# Anderson's bound from overlapping clusters, with boundary terms: 6 electrons in 5 orbitals of vinyl acetate with its C4–C5 bond stretched to 2.00 Å

Vinyl acetate (C₄H₆O₂, SMILES C=COC(C)=O, with its heavy atoms numbered from the left), with its C4–C5 bond stretched from 1.50 to 2.00 Å. Bond lengths in Å: C5–H11 1.09. We keep 6 electrons in 5 atom-centred combinations of RHF/6-31G orbitals, and freeze the other 40. They are 1 = sp(C5→H11), 2 = s(H11), 3 = p(O6), 4 = sp(C4→C5), 5 = sp(C5→C4). Only the Coulomb integrals (pp|qq) and the larger exchange integrals (pq|pq) are kept, and the mean field of the others is included in h. Off-diagonal elements of h that are smaller than 30 millihartree are dropped.

H = Σ h_pq E_pq + ½ Σ (pq|rs) (E_pq E_rs − δ_qr E_ps), where E_pq = a†_p↑ a_q↑ + a†_p↓ a_q↓. It is defined by these rounded integrals, in units of 10 millihartree, with h_pq = h_qp and (pq|rs) = (qp|rs) = (rs|pq). Any others are zero.
h11 = −223, h22 = −175, h33 = −215, h44 = −226, h55 = −222, h12 = −40, h14 = −3, h15 = −5, h24 = −3, h34 = −11, h35 = 3, h45 = −21
(11|11) = 79, (11|22) = 49, (11|33) = 18, (11|44) = 31, (11|55) = 60, (22|22) = 82, (22|33) = 15, (22|44) = 23, (22|55) = 36, (33|33) = 75, (33|44) = 34, (33|55) = 21, (44|44) = 76, (44|55) = 38, (55|55) = 66
(15|15) = 6

Proved bounds are rounded outwards, and the gaps between them come from the printed numbers. Means, estimates and other approximate numbers below are rounded one at a time, so a list of them can miss its exact total in the last digit, and one that shows as zero may just be small. The bounds and gains that are used to compare choices come from unrounded coefficients, so a proof with rounded ones can differ from them. Choices that are combined are tuned again together, so their gains do not simply add.

The aim is to bound the lowest energy E of 6 electrons from below. If H is a sum of terms H_c on small clusters, and each has the lowest level e_c, then every H_c − e_c is a sum of squares, and E ≥ Σ e_c. Let z1 = E_11 − 1 be the excess of electrons in orbital 1, S1 its spin, T12 = E_12 + E_21 a hop and P12 = (E_12² + E_21²)/2 a pair hop, and so on.

## A trial state

For an upper bound use a Gutzwiller state ψ. Start from the determinant with these molecular orbitals, given as unnormalized combinations of orbitals 1 to 5:
two electrons in each of (24, 25, 0, 0, 0), (0, 0, 50, 5, −6) and (1, −1, 2, 49, 50)
Expand it in occupations of the original orbitals, and multiply each term by g_p for every doubly occupied p, with g = (1, 0.7, 0.65, 0.85, 0.55).
Summing exactly over its determinants gives ⟨z⟩ ≈ (0.11, −0.11, 0.93, 0.16, −0.09) and E ≤ −890.96.

## Making H short-ranged

Choose a few clusters so that every hop and exchange integral lies in one, preferring those whose couplings are strong and share an orbital: A = {1, 2, 4}, B = {1, 2, 5}, C = {1, 4, 5} and D = {3, 4, 5}. We allow at most four clusters of three orbitals, and stop sooner if an extra one would add little in that respect.
In terms of the z, H has the constant −739, the linear terms −28.5 z1 − 11 z2 − 89.5 z3 − 62 z4 − 37 z5, and the repulsion ½ Σ J_pq z_p z_q, with J_pq = (pp|qq) − ½ (pq|pq) for p ≠ q and J_pp = (pp|pp). An exchange integral also contributes (pq|pq)(P_pq − 2 S_p·S_q). The repulsion reaches beyond the clusters, so split it into a part that fits inside them and a long-ranged part W(z) that is a sum of squares when the charges add up to zero. The more is kept inside, the less is lost with W. Tuned numerically for clusters that share each term equally, and rounded, the part inside is
8.2 z1² + 14.6 z2² + 29.9 z3² + 4 z4² + 11.4 z5² − 8.5 z1 z2 − 12.6 z1 z4 + 16.6 z1 z5 − 17.7 z2 z4 − z2 z5 − 7.5 z3 z4 − 7 z3 z5 − 16.3 z4 z5
Exact elimination shows that the rest, W, is nonnegative for charges that add up to zero. So W(z − m) ≥ 0 for m = (0.1, −0.1, 0.9, 0.2, −0.1), which is near ⟨z⟩ and has the same sum as z. Dropping that square leaves W(z) − W(z − m), which has at most a constant and terms that are linear in z. Since Σ z = 1, we can also take a tuned chemical potential μ = −9.9 from every linear term and put it in the constant, which matters because the number of electrons in a cluster is not fixed. Then
H ≥ −760.792 + 2.79 z1 + 17.31 z2 − 60.12 z3 − 6.29 z4 + 4.98 z5 + 8.2 z1² + 14.6 z2² + 29.9 z3² + 4 z4² + 11.4 z5² − 8.5 z1 z2 − 12.6 z1 z4 + 16.6 z1 z5 − 17.7 z2 z4 − z2 z5 − 7.5 z3 z4 − 7 z3 z5 − 16.3 z4 z5 − 40 T12 − 3 T14 − 5 T15 − 12 S1·S5 + 6 P15 − 3 T24 − 11 T34 + 3 T35 − 21 T45

## Equal shares

Divide each term about equally among the clusters that contain it:
HA = 0.9 z1 + 8.7 z2 − 2.1 z4 + 2.7 z1² + 7.3 z2² + 1.3 z4² − 4.3 z1 z2 − 20 T12 − 6.3 z1 z4 − 1.5 T14 − 17.7 z2 z4 − 3 T24
HB = 0.9 z1 + 8.61 z2 + 1.7 z5 + 2.7 z1² + 7.3 z2² + 3.8 z5² − 4.2 z1 z2 − 20 T12 + 8.3 z1 z5 − 2.5 T15 − 6 S1·S5 + 3 P15 − z2 z5
HC = 0.99 z1 − 2.1 z4 + 1.7 z5 + 2.8 z1² + 1.3 z4² + 3.8 z5² − 6.3 z1 z4 − 1.5 T14 + 8.3 z1 z5 − 2.5 T15 − 6 S1·S5 + 3 P15 − 8.2 z4 z5 − 10.5 T45
HD = −60.12 z3 − 2.09 z4 + 1.58 z5 + 29.9 z3² + 1.4 z4² + 3.8 z5² − 7.5 z3 z4 − 11 T34 − 7 z3 z5 + 3 T35 − 8.1 z4 z5 − 10.5 T45

| cluster | lowest level, rounded down, with its three best numbers of electrons |
| --- | --- |
| A | −34.44 with 2 (singlet); −34.42 with 3 (doublet); −34.48 with 4 (singlet) |
| B | −34.45 with 2 (singlet); −34.43 with 3 (doublet); −28.43 with 4 (singlet) |
| C | −16.5 with 2 (singlet); −16.51 with 3 (doublet); −16.44 with 4 (singlet) |
| D | −50.37 with 4 (singlet); −48.01 with 5 (doublet); −48.13 with 6 (singlet) |

So E ≥ −760.792 − 34.48 − 34.45 − 16.51 − 50.37 = −896.602.

## Where the clusters disagree

The bound can be low because we dropped a square, or because the separate ground states of the clusters fail to fit together into one state of all the electrons. To fit, they must at least agree about the orbitals that they share. We compare seven types of operator on those orbitals: charges, squared charges, products of charges, hops, spin couplings, pair hops and hops times charges, by which we mean (z_p + z_q) T_pq. Here are the means in those ground states, for up to three operators of each type, on which they differ most.

| operator | in each cluster | in ψ |
| --- | --- | --- |
| z2 | 0.06 in A, −0.30 in B | −0.11 |
| z4 | 1.00 in A, 0.06 in C, 0.09 in D | 0.16 |
| z5 | −0.97 in B, −0.14 in C, 0.01 in D | −0.09 |
| z1² | 0.41 in A, 0.48 in B, 0.08 in C | 0.42 |
| z4² | 1.00 in A, 0.35 in C, 0.39 in D | 0.36 |
| z5² | 0.98 in B, 0.38 in C, 0.36 in D | 0.33 |
| z1 z2 | −0.41 in A, −0.46 in B | −0.42 |
| T12 | 1.96 in A, 1.86 in B | 1.96 |
| S1·S2 | −0.44 in A, −0.38 in B | −0.43 |
| P12 | 0.41 in A, 0.37 in B | 0.41 |
| z1 z4 | −0.06 in A, −0.02 in C | 0.02 |
| T14 | −0.11 in A, 0.39 in C | 0.04 |
| S1·S4 | 0.00 in A, −0.06 in C | 0.00 |
| (z1 + z4) T14 | −0.06 in A, 0.21 in C | 0.01 |
| z1 z5 | −0.29 in B, −0.06 in C | −0.01 |
| S1·S5 | −0.01 in B, 0.05 in C | 0.00 |
| P15 | −0.06 in B, 0.00 in C | 0.00 |
| (z1 + z5) T15 | −0.16 in B, 0.10 in C | 0.00 |
| (z4 + z5) T45 | −0.07 in C, 0.10 in D | 0.07 |

Adding x times an operator to one cluster and taking it from another leaves the sum unchanged. To first order it raises the bound by x times the difference of the means, so it should be added where its mean is larger. But that holds only until another level of a cluster becomes its lowest, which can be almost at once, as tuning μ tends to leave two levels nearly tied. So the means are only a guide. Even operators that aren't in H can be moved.

Here is the bound when some types of operator may be moved in the best way, with μ and the split of the repulsion tuned again each time (computed, not proved). With exactly equal shares it is about −896.42, and all the types together would give about −892.45. To find which of them matter, add them one at a time, best first. Stop at four, or once all the rest would gain less than 1 millihartree or 8% of the remaining gap to the upper bound. Besides rounding, two things can make a proof fall short of these bounds: its tuning favours small coefficients, and leaves W a safety margin.

Alone: charges, −894.74; squared charges, −895.58; products of charges, −895.64; hops, −896.32; spin couplings, −896.30; pair hops, −896.35; hops times charges, −895.83. Take the charges.

Adding next: squared charges, −893.07; products of charges, −894.24; hops, −894.57; spin couplings, −894.59; pair hops, −894.54; hops times charges, −894.47. Take the squared charges.

Adding next: products of charges, −892.95; hops, −892.79; spin couplings, −893.00; pair hops, −892.83; hops times charges, −893.02. Take the hops.

Adding next: products of charges, −892.55; spin couplings, −892.63; pair hops, −892.71; hops times charges, −892.78. Take the products of charges.

## A second bound

Tuned again for that choice, and rounded, the part inside is
19.2 z1² + 23.7 z2² + 39.7 z3² + 13.5 z4² + 14.2 z5² + 11.5 z1 z2 − 13.7 z1 z4 + 18 z1 z5 − 18.7 z2 z4 + 11.9 z3 z4 + 4.5 z3 z5 − 5.1 z4 z5
Exact elimination shows that the new W is also nonnegative for charges that add up to zero. With the same m, and μ = 0.9,
H ≥ −739.418 − 7.85 z1 + 6.63 z2 − 91.29 z3 − 37.22 z4 − 17.89 z5 + 19.2 z1² + 23.7 z2² + 39.7 z3² + 13.5 z4² + 14.2 z5² + 11.5 z1 z2 − 13.7 z1 z4 + 18 z1 z5 − 18.7 z2 z4 + 11.9 z3 z4 + 4.5 z3 z5 − 5.1 z4 z5 − 40 T12 − 3 T14 − 5 T15 − 12 S1·S5 + 6 P15 − 3 T24 − 11 T34 + 3 T35 − 21 T45

Letting the charges, squared charges, hops and products of charges move, and rounding, gives
HA = −2.6 z1 + 2.2 z2 − 0.9 z4 + 7.8 z1² + 11.9 z2² + 0.5 z4² + 11.2 z1 z2 − 10.9 T12 − 14.6 z1 z4 − T14 − 18.7 z2 z4 − 3 T24
HB = −5.5 z1 + 4.43 z2 − 1.6 z5 + 11.4 z1² + 11.8 z2² + 1.1 z5² + 0.3 z1 z2 − 29.1 T12 + 14 z1 z5 − 2.7 T15 − 6 S1·S5 + 3 P15
HC = 0.25 z1 − 21.2 z4 − 12.3 z5 + 8.9 z4² + 16 z5² + 0.9 z1 z4 − 2 T14 + 4 z1 z5 − 2.3 T15 − 6 S1·S5 + 3 P15 − 2.4 z4 z5 − 19 T45
HD = −91.29 z3 − 15.12 z4 − 3.99 z5 + 39.7 z3² + 4.1 z4² − 2.9 z5² + 11.9 z3 z4 − 11 T34 + 4.5 z3 z5 + 3 T35 − 2.7 z4 z5 − 2 T45

| cluster | lowest level, rounded down, with its three best numbers of electrons |
| --- | --- |
| A | −18.61 with 3 (doublet); −18.62 with 4 (singlet); −18.63 with 5 (doublet) |
| B | −48.73 with 2 (singlet); −48.76 with 3 (doublet); −48.73 with 4 (singlet) |
| C | −27.64 with 2 (singlet); −27.66 with 3 (doublet); −27.65 with 4 (singlet) |
| D | −58.39 with 3 (doublet); −58.34 with 4 (singlet); −58.32 with 5 (doublet) |

So E ≥ −739.418 − 18.63 − 48.76 − 27.66 − 58.39 = −892.858.

The lower bound is at most 1.90 below the upper bound. Evaluating each nonnegative part in ψ shows where that slack lies.

| part | slack |
| --- | --- |
| the dropped square W(z − m) | 0.11 |
| cluster A, above its lowest level | 0.57 |
| cluster B, above its lowest level | 0.63 |
| cluster C, above its lowest level | 0.51 |
| cluster D, above its lowest level | 0.07 |
| rounding of the total and of the rows above | 0.01 |

## Result

So, rounding outwards, −892.86 ≤ E ≤ −890.96 is proved for this Hamiltonian. The window is 1.90 wide (about 19 millihartree). Diagonalizing in floating point gives E ≈ −891.30, which isn't part of the proof.

# The same method for the π electrons of thymine with its C8–O9 bond stretched to 1.35 Å

Thymine (C₅H₆N₂O₂, SMILES Cc1c[nH]c(=O)[nH]c1=O, with its heavy atoms numbered from the left), with its C8–O9 bond stretched from 1.21 to 1.35 Å. Bond lengths in Å: C5–O6 1.21. We keep 10 electrons in 8 atom-centred combinations of RHF/6-31G orbitals, and freeze the other 56. They are 1 = p(C2), 2 = p(C3), 3 = p(N4), 4 = p(C5), 5 = p(O6), 6 = p(N7), 7 = p(C8), 8 = p(O9). Only the Coulomb integrals (pp|qq) are kept, and the mean field of the others is included in h. Off-diagonal elements of h that are smaller than 40 millihartree are dropped.

H = Σ h_pq E_pq + ½ Σ (pq|rs) (E_pq E_rs − δ_qr E_ps), where E_pq = a†_p↑ a_q↑ + a†_p↓ a_q↓. It is defined by these rounded integrals, in units of 10 millihartree, with h_pq = h_qp and (pq|rs) = (qp|rs) = (rs|pq). Any others are zero.
h11 = −235, h22 = −240, h33 = −285, h44 = −283, h55 = −255, h66 = −294, h77 = −263, h88 = −238, h12 = −16, h17 = −13, h23 = −14, h34 = −14, h45 = −18, h46 = −14, h67 = −13, h78 = −14
(11|11) = 63, (11|22) = 33, (11|33) = 21, (11|44) = 18, (11|55) = 13, (11|66) = 21, (11|77) = 32, (11|88) = 20, (22|22) = 63, (22|33) = 33, (22|44) = 21, (22|55) = 15, (22|66) = 19, (22|77) = 21, (22|88) = 14, (33|33) = 71, (33|44) = 34, (33|55) = 22, (33|66) = 22, (33|77) = 18, (33|88) = 13, (44|44) = 67, (44|55) = 37, (44|66) = 34, (44|77) = 20, (44|88) = 14, (55|55) = 81, (55|66) = 22, (55|77) = 14, (55|88) = 11, (66|66) = 71, (66|77) = 33, (66|88) = 21, (77|77) = 65, (77|88) = 34, (88|88) = 79

The aim is to bound the lowest energy E of 10 electrons from below.

## A trial state

For an upper bound use a Gutzwiller state ψ. Start from the determinant with these molecular orbitals, given as unnormalized combinations of orbitals 1 to 8:
two electrons in each of (−5, 10, 50, 12, −4, −1, −4, 2), (0, −4, 0, 12, −3, 50, 13, −4), (2, 0, −1, 18, 50, −1, −1, 0), (50, 41, −1, −5, 1, 0, 17, −1) and (−1, −5, 0, −1, 0, −1, 16, 50)
Expand it in occupations of the original orbitals, and multiply each term by g_p for every doubly occupied p, with g = (0.65, 0.7, 0.7, 0.9, 0.5, 0.65, 0.85, 0.45).
Summing exactly over its determinants gives ⟨z⟩ ≈ (0.06, −0.06, 0.72, −0.19, 0.51, 0.65, −0.20, 0.51) and E ≤ −1640.56.

## Making H short-ranged

Choose a few clusters so that every hop and exchange integral lies in one, preferring those whose couplings are strong and share an orbital: A = {1, 2, 3}, B = {1, 2, 7}, C = {1, 7, 8}, D = {3, 4, 5}, F = {4, 5, 6} and G = {4, 6, 7}. We allow at most six clusters of three orbitals, and stop sooner if an extra one would add little in that respect.
In terms of the z, H has the constant −1463, the linear terms −45.5 z1 − 52.5 z2 − 86.5 z3 − 71.5 z4 − 80.5 z5 − 86.5 z6 − 58.5 z7 − 71.5 z8, and the repulsion ½ Σ J_pq z_p z_q, with J_pq = (pp|qq). The repulsion reaches beyond the clusters, so split it into a part that fits inside them and a long-ranged part W(z) that is a sum of squares when the charges add up to zero. Tuned numerically for clusters that share each term equally, and rounded, the part inside is
21 z1² + 17.5 z2² + 11.8 z3² + 8.6 z4² + 24 z5² + 21.6 z6² + 3 z7² + 26.7 z8² + 11.6 z1 z2 − 1.5 z1 z3 − 0.4 z1 z7 + 0.2 z1 z8 + 1.7 z2 z3 − 3.9 z2 z7 − 8.5 z3 z4 − 12.6 z3 z5 − 2.8 z4 z5 + 9.8 z4 z6 + 0.3 z4 z7 + 6.5 z5 z6 − 5 z6 z7 − 4.2 z7 z8
Exact elimination shows that the rest, W, is nonnegative for charges that add up to zero. So W(z − m) ≥ 0 for m = (0.1, −0.1, 0.7, −0.2, 0.5, 0.7, −0.2, 0.5), which is near ⟨z⟩ and has the same sum as z. Dropping that square leaves W(z) − W(z − m), which has at most a constant and terms that are linear in z. Since Σ z = 2, we can also take a tuned chemical potential μ = −8 from every linear term and put it in the constant, which matters because the number of electrons in a cluster is not fixed. Then
H ≥ −1522.555 − 0.77 z1 − 4.63 z2 − 19.1 z3 − 4.11 z4 − 26.39 z5 − 37.63 z6 − 0.19 z7 − 31.26 z8 + 21 z1² + 17.5 z2² + 11.8 z3² + 8.6 z4² + 24 z5² + 21.6 z6² + 3 z7² + 26.7 z8² + 11.6 z1 z2 − 1.5 z1 z3 − 0.4 z1 z7 + 0.2 z1 z8 + 1.7 z2 z3 − 3.9 z2 z7 − 8.5 z3 z4 − 12.6 z3 z5 − 2.8 z4 z5 + 9.8 z4 z6 + 0.3 z4 z7 + 6.5 z5 z6 − 5 z6 z7 − 4.2 z7 z8 − 16 T12 − 13 T17 − 14 T23 − 14 T34 − 18 T45 − 14 T46 − 13 T67 − 14 T78

## Equal shares

Divide each term about equally among the clusters that contain it:
HA = −0.3 z1 − 2.3 z2 − 9.6 z3 + 7 z1² + 8.8 z2² + 5.9 z3² + 5.8 z1 z2 − 8 T12 − 1.5 z1 z3 + 1.7 z2 z3 − 14 T23
HB = −0.3 z1 − 2.33 z2 − 0.1 z7 + 7 z1² + 8.7 z2² + z7² + 5.8 z1 z2 − 8 T12 − 0.2 z1 z7 − 6.5 T17 − 3.9 z2 z7
HC = −0.17 z1 − 0.1 z7 − 31.26 z8 + 7 z1² + z7² + 26.7 z8² − 0.2 z1 z7 − 6.5 T17 + 0.2 z1 z8 − 4.2 z7 z8 − 14 T78
HD = −9.5 z3 − 1.4 z4 − 13.2 z5 + 5.9 z3² + 2.9 z4² + 12 z5² − 8.5 z3 z4 − 14 T34 − 12.6 z3 z5 − 1.4 z4 z5 − 9 T45
HF = −1.4 z4 − 13.19 z5 − 18.8 z6 + 2.9 z4² + 12 z5² + 10.8 z6² − 1.4 z4 z5 − 9 T45 + 4.9 z4 z6 − 7 T46 + 6.5 z5 z6
HG = −1.31 z4 − 18.83 z6 + 0.01 z7 + 2.8 z4² + 10.8 z6² + z7² + 4.9 z4 z6 − 7 T46 + 0.3 z4 z7 − 5 z6 z7 − 13 T67

| cluster | lowest level, rounded down, with its three best numbers of electrons |
| --- | --- |
| A | −18.9 with 2 (singlet); −26.38 with 3 (doublet); −26.44 with 4 (singlet) |
| B | −14.04 with 2 (singlet); −15.42 with 3 (doublet); −15.51 with 4 (singlet) |
| C | −16.72 with 2 (singlet); −24.59 with 3 (doublet); −24.59 with 4 (singlet) |
| D | −32.62 with 4 (singlet); −28.89 with 5 (doublet); −25.8 with 6 (singlet) |
| F | −19.77 with 3 (doublet); −24.96 with 4 (singlet); −13.48 with 5 (doublet) |
| G | −24.12 with 2 (singlet); −26.34 with 3 (doublet); −26.07 with 4 (singlet) |

So E ≥ −1522.555 − 26.44 − 15.51 − 24.59 − 32.62 − 24.96 − 26.34 = −1673.015.

## Where the clusters disagree

The bound can be low because we dropped a square, or because the separate ground states of the clusters fail to fit together into one state of all the electrons. Here are the means in those ground states, for up to three operators of each type, on which they differ most.

| operator | in each cluster | in ψ |
| --- | --- | --- |
| z1 | 0.48 in A, −0.11 in B, −0.11 in C | 0.06 |
| z2 | −0.07 in A, 0.37 in B | −0.06 |
| z7 | 0.74 in B, −0.29 in C, −0.21 in G | −0.20 |
| z1² | 0.55 in A, 0.44 in B, 0.15 in C | 0.35 |
| z6² | 0.77 in F, 0.51 in G | 0.68 |
| z7² | 0.75 in B, 0.46 in C, 0.39 in G | 0.43 |
| z1 z2 | −0.27 in A, −0.32 in B | −0.25 |
| T12 | 1.46 in A, 1.62 in B | 1.65 |
| S1·S2 | −0.24 in A, −0.31 in B | −0.40 |
| P12 | 0.19 in A, 0.24 in B | 0.24 |
| z1 z7 | −0.23 in B, −0.08 in C | −0.06 |
| T17 | 1.07 in B, 0.80 in C | 0.71 |
| S1·S7 | −0.11 in B, −0.08 in C | −0.07 |
| P17 | 0.09 in B, 0.07 in C | 0.05 |
| (z1 + z7) T17 | 0.42 in B, −0.31 in C | −0.05 |
| T45 | 1.24 in D, 1.59 in F | 1.46 |
| S4·S5 | −0.16 in D, −0.33 in F | −0.27 |
| P45 | 0.11 in D, 0.21 in F | 0.16 |
| (z4 + z5) T45 | 0.38 in D, 0.22 in F | 0.26 |
| z4 z6 | −0.25 in F, −0.20 in G | −0.21 |
| (z4 + z6) T46 | 0.40 in F, 0.10 in G | 0.24 |

Here is the bound when some types of operator may be moved in the best way, with μ and the split of the repulsion tuned again each time (computed, not proved). With exactly equal shares it is about −1672.74, and all the types together would give about −1664.27.

Alone: charges, −1668.53; squared charges, −1669.97; products of charges, −1672.46; hops, −1671.33; spin couplings, −1671.33; pair hops, −1672.35; hops times charges, −1671.31. Take the charges.

Adding next: squared charges, −1666.83; products of charges, −1668.02; hops, −1667.29; spin couplings, −1667.42; pair hops, −1668.29; hops times charges, −1667.80. Take the squared charges.

Adding next: products of charges, −1665.44; hops, −1664.89; spin couplings, −1665.48; pair hops, −1665.91; hops times charges, −1666.06. Take the hops.

## A second bound

Tuned again for that choice, and rounded, the part inside is
22.6 z1² + 24.2 z2² + 13.6 z3² + 10.4 z4² + 21.7 z5² + 23.3 z6² + 12.4 z7² + 29.2 z8² + 17.6 z1 z2 + 4 z1 z3 + 4.5 z1 z7 + 2.1 z1 z8 + 13.1 z2 z3 − 2.6 z2 z7 − 10.9 z3 z4 − 17.6 z3 z5 − 3.7 z4 z5 + 11 z4 z6 + z4 z7 + 3.9 z5 z6 + 2.8 z6 z7 + 5.1 z7 z8
Exact elimination shows that the new W is also nonnegative for charges that add up to zero. With the same m, and μ = −8.6,
H ≥ −1526.305 − 3.71 z1 − 11.01 z2 − 18.41 z3 − 1.36 z4 − 18.35 z5 − 36.31 z6 − 6.16 z7 − 31.49 z8 + 22.6 z1² + 24.2 z2² + 13.6 z3² + 10.4 z4² + 21.7 z5² + 23.3 z6² + 12.4 z7² + 29.2 z8² + 17.6 z1 z2 + 4 z1 z3 + 4.5 z1 z7 + 2.1 z1 z8 + 13.1 z2 z3 − 2.6 z2 z7 − 10.9 z3 z4 − 17.6 z3 z5 − 3.7 z4 z5 + 11 z4 z6 + z4 z7 + 3.9 z5 z6 + 2.8 z6 z7 + 5.1 z7 z8 − 16 T12 − 13 T17 − 14 T23 − 14 T34 − 18 T45 − 14 T46 − 13 T67 − 14 T78

Letting the charges, squared charges and hops move, and rounding, gives
HA = 1.5 z1 − 8.7 z2 − 19.6 z3 + 6.3 z1² + 20.1 z2² + 13.6 z3² + 8.8 z1 z2 − 9.8 T12 + 4 z1 z3 + 13.1 z2 z3 − 14 T23
HB = −5.6 z1 − 2.31 z2 + 0.1 z7 + 13.1 z1² + 4.1 z2² + 0.8 z7² + 8.8 z1 z2 − 6.2 T12 + 2.3 z1 z7 − 6.2 T17 − 2.6 z2 z7
HC = 0.39 z1 − 4.8 z7 − 31.49 z8 + 3.2 z1² + 10.3 z7² + 29.2 z8² + 2.2 z1 z7 − 6.8 T17 + 2.1 z1 z8 + 5.1 z7 z8 − 14 T78
HD = 1.19 z3 + 4 z4 − 1.7 z5 + 6.9 z4² + 10.8 z5² − 10.9 z3 z4 − 14 T34 − 17.6 z3 z5 − 1.9 z4 z5 − 10.3 T45
HF = −2.4 z4 − 16.65 z5 − 2.8 z6 + 2.3 z4² + 10.9 z5² + 3.9 z6² − 1.8 z4 z5 − 7.7 T45 + 5.5 z4 z6 − 0.5 T46 + 3.9 z5 z6
HG = −2.96 z4 − 33.51 z6 − 1.46 z7 + 1.2 z4² + 19.4 z6² + 1.3 z7² + 5.5 z4 z6 − 13.5 T46 + z4 z7 + 2.8 z6 z7 − 13 T67

| cluster | lowest level, rounded down, with its three best numbers of electrons |
| --- | --- |
| A | −17.65 with 2 (singlet); −27.28 with 3 (doublet); −27.26 with 4 (singlet) |
| B | −12.88 with 2 (singlet); −12.85 with 3 (doublet); −12.83 with 4 (singlet) |
| C | −17.67 with 2 (singlet); −23.23 with 3 (doublet); −23.23 with 4 (singlet) |
| D | −25.27 with 2 (singlet); −24.87 with 3 (doublet); −25.26 with 4 (singlet) |
| F | −12.16 with 3 (doublet); −12.09 with 4 (singlet); −7.74 with 5 (doublet) |
| G | −36.43 with 2 (singlet); −38.08 with 3 (doublet); −38.07 with 4 (singlet) |

So E ≥ −1526.305 − 27.28 − 12.88 − 23.23 − 25.27 − 12.16 − 38.08 = −1665.205.

The lower bound is at most 24.65 below the upper bound.

| part | slack |
| --- | --- |
| the dropped square W(z − m) | 4.53 |
| cluster A, above its lowest level | 3.73 |
| cluster B, above its lowest level | 2.10 |
| cluster C, above its lowest level | 3.24 |
| cluster D, above its lowest level | 3.66 |
| cluster F, above its lowest level | 0.98 |
| cluster G, above its lowest level | 6.42 |
| rounding of the total and of the rows above | −0.01 |

## Result

So, rounding outwards, −1665.21 ≤ E ≤ −1640.56 is proved for this Hamiltonian. The window is 24.65 wide (about 247 millihartree). Diagonalizing in floating point gives E ≈ −1641.51, which isn't part of the proof.